The 4dπ level of NH⁷⁺ at R = 1.5 bohr

An electron in ℝ³ has H = −½Δ − 7/r_A − 1/r_B in atomic units, with A and B fixed 1.5 apart. In ξ = (r_A+r_B)/1.5 and η = (r_B−r_A)/1.5, 4dπ has axial angular momentum m = 1, one node in ξ and one node in η. We enclose the 4dπ eigenvalue E.

Bounds are rounded outwards (lower ones down, upper ones up). Gaps and percentages come from the printed numbers, unless stated otherwise.

At R = 0 the level is the 4d state of charge 8, at −2. 3pπ and 4dπ never cross, so at large R they end at −49/18 (n = 3 on A) and −49/32 (n = 4 on A), 4dπ with parabolic numbers n₁ = 1, n₂ = 1.

With E = −(8/9)p², 2r_Ar_B(H−E) splits into
X = −∂(ξ²−1)∂ + 1/(ξ²−1) + p²(ξ²−1) − 12ξ on ξ > 1 and Y = −∂(1−η²)∂ + 1/(1−η²) + p²(1−η²) − 9η on |η| < 1.
Let α be X's second eigenvalue, and β Y's second. Both grow with p, and they cancel at the p of 4dπ. So any p and λ with α ≥ λ ≥ −β prove E ≥ −(8/9)p², and the reverse inequalities prove the reverse.

For a lower bound take p = 1.49 and λ = −7.5, and put ν = 12/2p = 600/149 and x = 2.98(ξ−1). Expand in Laguerre functions, f = √x e^(−x/2) Σ cₖLₖ⁽¹⁾(x), whose squared norms go as the binomials C(k+1,1). X is the diagonal 5.96(k+1) − ν(ν−1) − 12, plus D†D with D = x d/dx + x/2 − 451/149, minus 1.49/(x+5.96). D†D is a sum of squares that link neighbouring k. The last term is −1/4 plus more squares, since f²x/(x+5.96) is the minimum of (f−d)² + xd²/5.96 over a second series d with coefficients dₖ. Dropping the squares that reach k ≥ 3 can only lower X + 7.5. It leaves a diagonal tail ≥ 6.90 and this form, exact in the proof and rounded here:
−10.98c₀² − 10.04c₁² + 2.824c₂² + (2.527c₀ + 2c₁)² + 2(1.527c₁ + 3c₂)² + 0.25(c₀ − d₀)² + 0.5(c₁ − d₁)² + 0.75(c₂ − d₂)² + 0.08389(d₀ − d₁)² + 0.2517(d₁ − d₂)².
Gaussian elimination, here and below on the exact form, gives the pivots 0.334 (d₀), −4.53 (c₀), 0.815 (d₁), 4.36 (c₁), 0.917 (d₂), 2.18 (c₂). Each negative one counts an eigenvalue under λ, and with one negative pivot, α ≥ −7.5.

On series Σ (2l+1)uₗPₗ⁽¹⁾(η) of associated Legendre functions, Y − 7.5 has the form Σ C(l+1,2)[(2l+1)(l²+l−16.5)uₗ² + 9(l+2)(uₗ−uₗ₊₁)² + 2.2201(l+2)(l+3)(uₗ−uₗ₊₂)²/(2l+3)]. Dropping the squares that reach l ≥ 6 leaves a tail ≥ 25.5 and this symmetric 5×5 band matrix:
l | diagonal | to l+1 | to l+2 | pivot
1 | −11.17 | −27 | −5.328 | −11.2
2 | −3.471 | −108 | −19.03 | 61.8
3 | 238.7 | −270 | −44.40 | 94.8
4 | 1144 | −540 | – | 193
5 | 2812 | – | – | 399
With one negative pivot, β ≥ 7.5 and E ≥ −(8/9)(1.49)² ≥ −1.974.

For an upper bound keep every square, but set the coefficients with k ≥ 3 or l ≥ 6 to zero, which can only raise α and β. At p = 1.47, λ = −7.6 and ν = 200/49, X + 7.6 gives
−11.35c₀² − 10.94c₁² + 1.236c₂² + (2.582c₀ + 2c₁)² + 2(1.582c₁ + 3c₂)² + 3(0.5816c₂)² + 0.25(c₀ − d₀)² + 0.5(c₁ − d₁)² + 0.75(c₂ − d₂)² + 0.08503(d₀ − d₁)² + 0.2551(d₁ − d₂)² + 0.5102d₂²,
with pivots 0.335 (d₀), −4.62 (c₀), 0.819 (d₁), 3.94 (c₁), 1.43 (d₂), −1.93 (c₂), so α < −7.6. Y − 7.6 gives Σ C(l+1,2)[(2l+1)(l²+l−16.6)uₗ² + 9(l+2)(uₗ−uₗ₊₁)² + 2.1609(l+2)(l+3)(uₗ−uₗ₊₂)²/(2l+3)]:
l | diagonal | to l+1 | to l+2 | pivot
1 | −11.61 | −27 | −5.186 | −11.6
2 | −5.478 | −108 | −18.52 | 57.3
3 | 233.2 | −270 | −43.22 | 74.9
4 | 1217 | −540 | – | 0.468
5 | 3879 | – | – | −1.09×10⁶
With 2 negative pivots, β < 7.6 and E < −1.920.

Keeping N Laguerre and L Legendre terms, and tuning p, gives these bounds on E. The spreads are the distances between the two bounds on α, and on β, at the true p.
N | L | α spread | β spread | lower | upper | gap/(−E) | time
0 | 0 | – | – | −5.06 | none | – | 5 ms
3 | 3 | 0.05 | 3 | −2.29 | −1.87 | 22% | 7 ms
3 | 5 | 0.05 | 0.07 | −1.956 | −1.940 | 0.82% | 7 ms
4 | 7 | 0.0003 | 0.0001 | −1.944802 | −1.944745 | 0.0029% | 7 ms
5 | 9 | 1×10⁻⁵ | 3×10⁻⁸ | −1.9447708 | −1.9447691 | 8.7×10⁻⁵% | 7 ms
6 | 9 | 8×10⁻⁷ | 3×10⁻⁸ | −1.94477002 | −1.94476990 | 6.2×10⁻⁶% | 7 ms
The first row, with no squares, solves 8p + 6/p − 36/p² = 15.25. With long cuts but one whole group of squares omitted, the bound is −3.63 without 9(1−η) (87% too low), −2.50 without D†D (29% too low), −2.19 without p²(1−η²) (13% too low) and −1.956 without the differences of the dₖ (0.58% too low).

Uncertified, the eigenfunctions of X and Y for 4dπ have ⟨ξ⟩ = 2.362, ⟨ξ²⟩ = 7.212, ⟨η⟩ = 0.085 and ⟨η²⟩ = 0.276. So ⟨1/r_A⟩ = (4/3)(2.362 + 0.085)/(7.212 − 0.276) = 0.470, ⟨1/r_B⟩ = (4/3)(2.362 − 0.085)/(7.212 − 0.276) = 0.438. Their unrounded values give ⟨−½Δ⟩ = 1.79 and, by the virial theorem, dE/dR = 0.11.

Changing the number of ξ nodes from 1, cuts that reach a gap of 0.01% before rounding give:
level | ξ, η nodes | p | N | L | E
3dπ | 0, 1 | 2.0 | 3 | 7 | [−3.4302, −3.4299]
4dπ | 1, 1 | 1.5 | 4 | 7 | [−1.9449, −1.9447]
5dπ | 2, 1 | 1.2 | 5 | 7 | [−1.2511, −1.2510]
6dπ | 3, 1 | 0.99 | 9 | 6 | [−0.87197, −0.87192]
7dπ | 4, 1 | 0.85 | 14 | 6 | [−0.64231, −0.64228]
Written as −64/(2(n−δ)²), their midpoints have the quantum defects δ ≈ −0.054, −0.056, −0.058, −0.058 and −0.058.